Charge transfer with three strictly correlated electrons on 9 sites of a triangular lattice

A finite lattice model has three electrons, at most two per site. Along two unit vectors at 60°, the sites are A (4,0), B (3,1), C (3,2), D (0,3), E (1,3), F (2,3), G (3,3), H (0,4), J (1,4):

       A
      B
       C
  D E F G
   H J

The Coulomb pair energy 36/r is rounded to w = 36, 21, 18, 14, 12, 10, 9 at squared distances r² = 1, 3, 4, 7, 9, 13, 16. A pair on one site has w = 50. For 0 ≤ x ≤ 0.8 the mean occupations are ρ = A 0.2, B x, C 0.2, D 0.4, E 0.8 − x, F 0.2, G 0.3, H 0.5, J 0.4. A plan is a mixture of configurations (lists of occupied sites) with these means, and V(x) is the least mean repulsion of any plan.

The pair energies are
   A  B  C  D  E  F  G  H  J
A 50 36 21 10 12 14 14  9 10
B    50 36 14 18 21 18 12 14
C       50 14 21 36 36 14 18
D          50 36 18 12 36 21
E             50 36 18 36 36
F                50 36 21 36
G                   50 14 21
H                      50 36
J                         50

Lower bounds. For a potential u on the sites, let c be the least of repulsion minus summed u over the 156 configurations. Averaging over a plan gives V(x) ≥ c + Σ u_i ρ_i(x), a line of slope u_B − u_E. Each u below is optimal at the stated x, and a configuration that attains c is in brackets.
1. At x = 0, u = (0, 9, 14, 35, 54, 36, 11, 38, 39) has c = 57 − 92 = −35 (AEH) and Σuρ = 105.1 − 45x, so V ≥ 70.1 − 45x.
2. At x = 0.8, u = (0, 11, 15, 4, 15, 14, 4, 5, 10) has c = 54 − 30 = 24 (ACE) and Σuρ = 27.1 − 4x, so V ≥ 51.1 − 4x.
3. Lines 1 and 2 cross at x ≈ 0.46, where u = (0, 10, 14, 20.5, 34, 22, 12, 24, 20.5) has c = 44 − 46 = −2 (AEG) and Σuρ = 66.4 − 24x, so V ≥ 64.4 − 24x.
4. Lines 1 and 3 cross at x ≈ 0.27, where u = (0, 10, 14, 29, 48, 36, 12, 31, 33) has c = 42 − 65 = −23 (ADF) and Σuρ = 92.3 − 38x, so V ≥ 69.3 − 38x.
5. Lines 2 and 3 cross at x ≈ 0.67, where u = (0, 10, 14, 12.5, 26, 14, 4, 16, 12.5) has c = 54 − 40 = 14 (ACE) and Σuρ = 45.6 − 16x, so V ≥ 59.6 − 16x.
6. Lines 1 and 4 cross at x ≈ 0.11, where u = (0, 9, 13, 30, 48, 35, 11, 32, 33) has c = 42 − 65 = −23 (ADF) and Σuρ = 92.5 − 39x, so V ≥ 69.5 − 39x.
7. Lines 3 and 4 cross at x = 0.35, where u = (0, 10, 14, 22, 41, 29, 12, 24, 26) has c = 42 − 51 = −9 (ADF) and Σuρ = 76.2 − 31x, so V ≥ 67.2 − 31x.
8. Lines 2 and 5 cross at x ≈ 0.71, where u = (0, 10, 14, 4, 16, 14, 4, 6, 11) has c = 54 − 30 = 24 (ACE) and Σuρ = 28.6 − 6x, so V ≥ 52.6 − 6x.

Upper bounds. At both ends, and wherever the highest line changes, a plan attains it:
x = 0: 0.3 EGH + 0.2 CDJ + 0.1 AEH + 0.1 AEJ + 0.1 DEF + 0.1 DEJ + 0.1 EFH costs 0.3·68 + 0.2·53 + 0.1·57 + 0.1·58 + 0.1·90 + 0.1·93 + 0.1·93 = 70.1.
Lines 1 and 6, x = 0.6/6 = 0.1: 0.3 EGH + 0.2 CDJ + 0.1 AEH + 0.1 AEJ + 0.1 BEH + 0.1 DEF + 0.1 DFJ costs 0.3·68 + 0.2·53 + 0.1·57 + 0.1·58 + 0.1·66 + 0.1·90 + 0.1·75 = 65.6.
Lines 6 and 4, x = 0.2: 0.2 BEH + 0.2 CDJ + 0.2 EGH + 0.1 AEJ + 0.1 AFH + 0.1 DEG + 0.1 DFJ costs 0.2·66 + 0.2·53 + 0.2·68 + 0.1·58 + 0.1·44 + 0.1·66 + 0.1·75 = 61.7.
Lines 4 and 7, x = 2.1/7 = 0.3: 0.2 CDJ + 0.2 EGH + 0.1 AEJ + 0.1 AFH + 0.1 BDJ + 0.1 BEH + 0.1 BFH + 0.1 DEG costs 0.2·53 + 0.2·68 + 0.1·58 + 0.1·44 + 0.1·49 + 0.1·66 + 0.1·54 + 0.1·66 = 57.9.
Lines 7 and 3, x = 2.8/7 = 0.4: 0.2 AFH + 0.2 BDJ + 0.2 CDJ + 0.2 EGH + 0.1 BEG + 0.1 BEH costs 0.2·44 + 0.2·49 + 0.2·53 + 0.2·68 + 0.1·54 + 0.1·66 = 54.8.
Lines 3 and 5, x = 4.8/8 = 0.6: 0.2 AFH + 0.2 BDJ + 0.2 BGH + 0.2 CDJ + 0.1 BEG + 0.1 BEH costs 0.2·44 + 0.2·49 + 0.2·44 + 0.2·53 + 0.1·54 + 0.1·66 = 50.
Lines 5 and 8, x = 7/10 = 0.7: 0.3 BDJ + 0.2 BGH + 0.1 ACH + 0.1 AFH + 0.1 BEG + 0.1 BFH + 0.1 CDJ costs 0.3·49 + 0.2·44 + 0.1·44 + 0.1·44 + 0.1·54 + 0.1·54 + 0.1·53 = 48.4.
Lines 8 and 2, x = 1.5/2 = 0.75: 0.3 BDJ + 0.25 BGH + 0.15 BFH + 0.1 ACH + 0.05 ACJ + 0.05 ADF + 0.05 BEG + 0.05 CDJ costs 0.3·49 + 0.25·44 + 0.15·54 + 0.1·44 + 0.05·49 + 0.05·42 + 0.05·54 + 0.05·53 = 48.1.
x = 0.8: 0.3 BDJ + 0.3 BGH + 0.1 ACH + 0.1 ACJ + 0.1 BDF + 0.1 BFH costs 0.3·49 + 0.3·44 + 0.1·44 + 0.1·49 + 0.1·53 + 0.1·54 = 47.9.
Mixing neighbouring plans attains it in between, so V is exact throughout. Its greatest sag below its end-to-end chord is 4.2, and relative to that the largest gap was 96% with 2 lines, 26% with 3, 12% with 4, 8.3% with 5 or 6 and 2.0% with 7.

At a kink two potentials are optimal, so their difference stops a combination of counts n from fluctuating:
x | slope | in every optimal plan
0.1 | −45 → −39 | 6n(ABG) + 5n(CF) + n(D) = 6, and also n(ABDG) = 1
0.2 | −39 → −38 | 2n(DH) + n(AEJ) = 3
0.3 | −38 → −31 | n(ABCG) = 1
0.4 | −31 → −24 | 14n(EF) + 11n(J) + 3n(D) = 14, and also n(DEF) = 1
0.6 | −24 → −16 | n(ABC) = 1
0.7 | −16 → −6 | 20n(EH) + 17n(D) + 3n(J) = 20, and also n(DEH) = 1
0.75 | −6 → −4 | n(BC) − n(EHJ) = 0
For any bias b between −16 and −6, V(x) − bx is least at x = 0.7.